Moment hierarchy for a compass–Heisenberg-type model on the hexaboride net, K = (1, 1, 1), J = 0.5

Spins 1/2 with Pauli matrices σ = (X, Y, Z) sit on the infinite hexaboride net (octahedra joined into a cubic array). Its 3D cell has six sites (A1 to A6), and A4(1,0,0) is A4 shifted by (1,0,0) cells. Each cell's 15 bonds form three symmetry classes:
class 1, K₁ = 1: x-bonds A1–A2, A1–A5, A2–A5, A3–A4, A3–A6, A4–A6 (making triangles)
class 2, K₂ = 1: y-bonds A1–A3, A1–A6, A2–A3, A2–A4, A4–A5, A5–A6 (making hexagons)
class 3, K₃ = 1: y-bonds A1–A4(1,0,0), A2–A6(0,0,1), A3–A5(0,1,0) (making dimers)
H = Σ K σᵞᵢσᵞⱼ + J Σ σᵢ·σⱼ counts each bond once, with J = 0.5. Here γ is the bond's own axis. Bound the ground-state energy per site, e.

Bounds and proved ranges are rounded outwards (lower ends down, upper ends up). Gaps and percentages come from the printed numbers.

Let k₁, k₂, k₃ be the means of ⟨σᵞσᵞ⟩ over each class and c₁, c₂, c₃ those of ⟨σ·σ⟩ over each class. Then e = k₁ + k₂ + 0.5 k₃ + 0.5 c₁ + 0.5 c₂ + 0.25 c₃. One bond is diagonal in Bell states, with levels −2.5, −0.5, 1.5, 1.5. Term by term, e ≥ −(5/2) × 2.5 = −6.2500.

Any state bounds e from above. These repeat a unit along the given cell vectors, perhaps with commuting or disjoint gates on top, so that interval arithmetic can evaluate them on the infinite lattice.
optimized unit | repeated by | e ≤
six unentangled spins | (1,0,0) (0,1,0) (0,0,1) | −1.75 + 10⁻⁶
six spins with 15 commuting gates exp(−iθSᶻSᶻ), one a bond, in local axes | (1,0,0) (0,1,0) (0,0,1) | −1.9362
one 12-site cluster | (1,1,0) (1,0,1) (0,1,1) | −1.9101
one 12-site cluster joined by three 4-site gates | (1,0,0) (0,1,0) (0,0,2) | −1.9591

The matrix ⟨P†Q⟩ over any list of operators is positive semidefinite in every state. A ground state averaged over symmetries keeps its energy, so entries can be equated under translations and 12 point operations, and many vanish or coincide by spin symmetries and time reversal. Optimizing over the remaining entries, or moments, is a semidefinite program, whose dual certificate is verified in interval arithmetic. The list is centred on A1, with 1 included, and reach is the sum of an operator's sites' distances from the centre, in bonds. For example, with A1, A2, A3, A4(1,0,0) as sites 0 to 3, the matrix's real part includes
P \ Q | X₀ | X₁ | X₂ | iZ₀Y₂ | iZ₀Y₃
X₀ | 1 | k₁ | ⟨X₀X₂⟩ | k₂ | k₃
X₁ | k₁ | 1 | ⟨X₀X₂⟩ | 0 | 0
X₂ | ⟨X₀X₂⟩ | ⟨X₀X₂⟩ | 1 | −⟨Z₀Z₂⟩ | 0
iZ₀Y₂ | k₂ | 0 | −⟨Z₀Z₂⟩ | 1 | ⟨Y₂Y₃⟩
iZ₀Y₃ | k₃ | 0 | 0 | ⟨Y₂Y₃⟩ | 1

rung | operators added (how many) | moments | e ≥ | relative gap to −1.9591 | seconds
1 | X, Y, Z to reach 1 (18); H's own bond strings to reach 1 (15) | 18 | −2.4715 | 26% | <0.1
2 | X, Y, Z to reach 2 (45); H's own bond strings to reach 3 (63) | 426 | −2.4167 | 23% | 0.1
3 | other Pauli strings on bonds to reach 2 (54) | 465 | −2.2753 | 16% | 0.1
4 | products of spins two steps apart to reach 2 (135) | 1380 | −2.2225 | 13% | 0.8
5 | three-spin products to reach 2 (270) | 1380 | −2.1612 | 10% | 1
6 | H's own bond strings to reach 4 (75); other Pauli strings on bonds to reach 4 (150); products of spins two steps apart to reach 3 (207) | 4038 | −2.1254 | 8.5% | 11
Three-spin products live on connected triples.

Starting from rung 5's −2.1612, each group of operators is either dropped or extended by one shell, and the extensions' gains were used to choose rung 6:
operators | e ≥ if dropped | next reach (how many) | moments | e ≥ if extended
X, Y, Z | −2.1612 | 3 (111) | 3030 | −2.1447
H's own bond strings | −2.1890 | 4 (75) | 1710 | −2.1609
other Pauli strings on bonds | −2.1612 | 3 (126) | 2091 | −2.1294
products of spins two steps apart | −2.1764 | 3 (207) | 2055 | −2.1525
three-spin products | −2.2225 | not run | – | –
Dropping three-spin products costs most, 0.0613 or 30% of that rung's gap. Of the extensions that were run, that of other Pauli strings on bonds gains most, 0.0318 or 16% of that rung's gap. Adding other Pauli strings on bonds gained 0.1414 at first, but none of that is lost by dropping them now.

Rung 6 raises the −6.2500 found by hand to −2.1254, with a separate certificate that isn't printed. So −2.1254 ≤ e ≤ −1.9591, which is 0.2091 to 0.3754 below the unentangled state's −1.75. Diagonalizing 12 sites with periods (1,0,0) (0,1,1) (0,1,−1) gives an uncertified −1.9699. Minimizing and maximizing a mean under rung 5 and e ≤ −1.9591 bounds it too.
symmetry-averaged mean | rung 6, uncertified | best trial state | proved range
k₁ | −0.257 | −0.096 | −0.334 to 0.004
k₂ | −0.364 | −0.876 | −0.939 to −0.120
k₃ | −0.733 | −0.899 | not run
c₁ | −0.607 | 0.854 | not run
c₂ | −0.779 | −1.240 | not run
c₃ | −1.776 | −1.378 | −2.672 to −0.571

At other values of J, rung 5 and a state with commuting gates, its repeating unit and angles chosen afresh for each row, give these bounds, beside some of the rung's uncertified means:
J | e ≥ | e ≤ | relative gap | c₁ | c₂ | c₃
−0.1 | −1.5375 | −1.5338 | 0.24% | 0.99 | −0.83 | −0.82
0.1 | −1.6246 | −1.6215 | 0.19% | 0.99 | −1.06 | −1.08
0.3 | −1.7861 | −1.7589 | 1.5% | 0.77 | −1.16 | −1.44
0.7 | −2.6399 | −2.1435 | 23% | −0.74 | −0.76 | −1.85
0.9 | −3.1269 | −2.6340 | 19% | −0.76 | −0.77 | −1.84
1.3 | −4.1095 | −3.4382 | 20% | −0.78 | −0.78 | −1.83